Building the Kantorovich potential of four electrons on 8 sites of a simple cubic lattice

A finite lattice model has four electrons, at most one per site. The sites are A (1,1,0), B (1,1,1), C (0,1,2), D (1,1,2), E (1,0,3), F (0,1,3), G (1,1,3), H (0,1,4). The Coulomb pair energy 60/r is rounded to w = 60, 42, 35, 30, 27, 20, 19, 15 at squared distances r² = 1, 2, 3, 4, 5, 9, 10, 17. The mean occupations are ρ = A 0.8, B 0.8, C 0.3, D 0.7, E 0.2, F 0.3, G 0.7, H 0.2. A plan is a mixture of configurations (lists of occupied sites) with these means, and V is the least mean repulsion of any plan. No quantum state with these occupations has less.

The pair energies are
   B  C  D  E  F  G  H
A 60 27 30 19 19 20 15
B    42 60 27 27 30 19
C       60 35 60 42 30
D          42 42 60 27
E             42 60 35
F                60 60
G                   42

Given any potential u on the sites, call a configuration's repulsion minus its sum of u its net energy. If c is the lowest of the 70 net energies, averaging gives V ≥ c + Σ u_i ρ_i. Start from the Hartree potential Σ_{j≠i} w_ij ρ_j, rounded: u = A 104, B 141, C 158, D 158, E 138, F 147, G 133, H 110. The lowest is BCEH, with c = 188 − 141 − 158 − 138 − 110 = −359, so V ≥ −359 + 540.8 = 181.8.

If every lowest configuration has at most k electrons in a set S, but ρ(S) > k, raising u on S by δ gains δ(ρ(S) − k), until a fuller configuration ties. Each step scans many sets for an S with a large gain. It lists the configurations that are lowest, then one that ties with them soonest and its present net energy.
1. S = ABG has ρ = 2.3 but gets 1 from BCEH. ABCG has 3 there, at 221 − 104 − 141 − 158 − 133 = −315, so δ = 44/2 = 22. Now u = (126, 163, 158, 158, 138, 147, 155, 110), c = −381, V ≥ 210.4.
2. S = DG has ρ = 1.4 but gets at most 1 from ABCG, BCEH, BCGH. ACDG has 2 there, at 239 − 126 − 158 − 158 − 155 = −358, so δ = 23. Now u = (126, 163, 158, 181, 138, 147, 178, 110), c = −404, V ≥ 219.6.
3. S = BD has ρ = 1.5 but gets 1 from ABCG, ACDG, BCGH. BDGH has 2 there, at 238 − 163 − 181 − 178 − 110 = −394, so δ = 10. Now u = (126, 173, 158, 191, 138, 147, 178, 110), c = −414, V ≥ 224.6.
4. S = ABDE has ρ = 2.5 but gets at most 2 from ABCG, ACDG, BCGH, BDGH. BDEF has 3 there, at 240 − 173 − 191 − 138 − 147 = −409, so δ = 5. Now u = (131, 178, 158, 196, 143, 147, 178, 110), c = −424, V ≥ 227.1.
5. S = ABCDFH has ρ = 3.1 but gets 3 from ABCG, ACDG, BDEF, BDGH. ABDF has 4 there, at 238 − 131 − 178 − 196 − 147 = −414, so δ = 10. Now u = (141, 188, 168, 206, 143, 157, 178, 120), c = −454, V ≥ 228.1.
6. S = AEH has ρ = 1.2 but gets 1 from ABCG, ABDF, ACDG, BDEF, BDGH. ADEF has 2 there, at 194 − 141 − 206 − 143 − 157 = −453, so δ = 1. Now u = (142, 188, 168, 206, 144, 157, 178, 121), c = −455, V ≥ 228.3.
7. S = ABDEG has ρ = 3.2 but gets 3 from ABCG, ABDF, ACDG, ADEF, BDEF, BDGH. ABDG has 4 there, at 260 − 142 − 188 − 206 − 178 = −454, so δ = 1. Now u = (143, 189, 168, 207, 145, 157, 179, 121), c = −458, V ≥ 228.5.

The lowest configurations can now be mixed into ρ, and such a plan attains the bound:
probability | configuration | repulsion | sum of u
0.3 | ABCG | 60 + 27 + 20 + 42 + 30 + 42 = 221 | 679
0.2 | ABDG | 60 + 30 + 20 + 60 + 30 + 60 = 260 | 718
0.2 | ADEF | 30 + 19 + 19 + 42 + 42 + 42 = 194 | 652
0.2 | BDGH | 60 + 30 + 19 + 60 + 27 + 42 = 238 | 696
0.1 | ABDF | 60 + 30 + 19 + 60 + 27 + 42 = 238 | 696
Hence V = 0.3·221 + 0.2·260 + 0.2·194 + 0.2·238 + 0.1·238 = 228.5, which is 41.7 below the mean field, Σ_{i<j} w_ij ρ_i ρ_j = 270.2. Relative to that 41.7, the gap was 112% initially, 21% after step 2, 3.4% after step 4 and 0.48% after step 6.

Since c doesn't depend on ρ, the same u is a tangent bound for every other density:
charge moved | tangent bound | exact | an optimal plan
0.1 from G to B | 228.5 + 0.1·10 = 229.5 | 230.1 | 0.3 ABCG + 0.2 ABDF + 0.2 ABDG + 0.1 ADEF + 0.1 BDEH + 0.1 BDGH
0.2 from C to F | 228.5 − 0.2·11 = 226.3 | 227.5 | 0.2 ABDG + 0.2 ABFG + 0.2 ADEF + 0.2 BDGH + 0.1 ABCG + 0.1 ABDF
0.3 from C to H | 228.5 − 0.3·47 = 214.4 | 218 | 0.3 ABGH + 0.2 ABDG + 0.2 ADEF + 0.2 BDGH + 0.1 ABDF
0.3 from D to E | 228.5 − 0.3·62 = 209.9 | 214.7 | 0.3 ABCG + 0.2 ABEG + 0.2 ADEF + 0.1 ABGH + 0.1 BDEF + 0.1 BDGH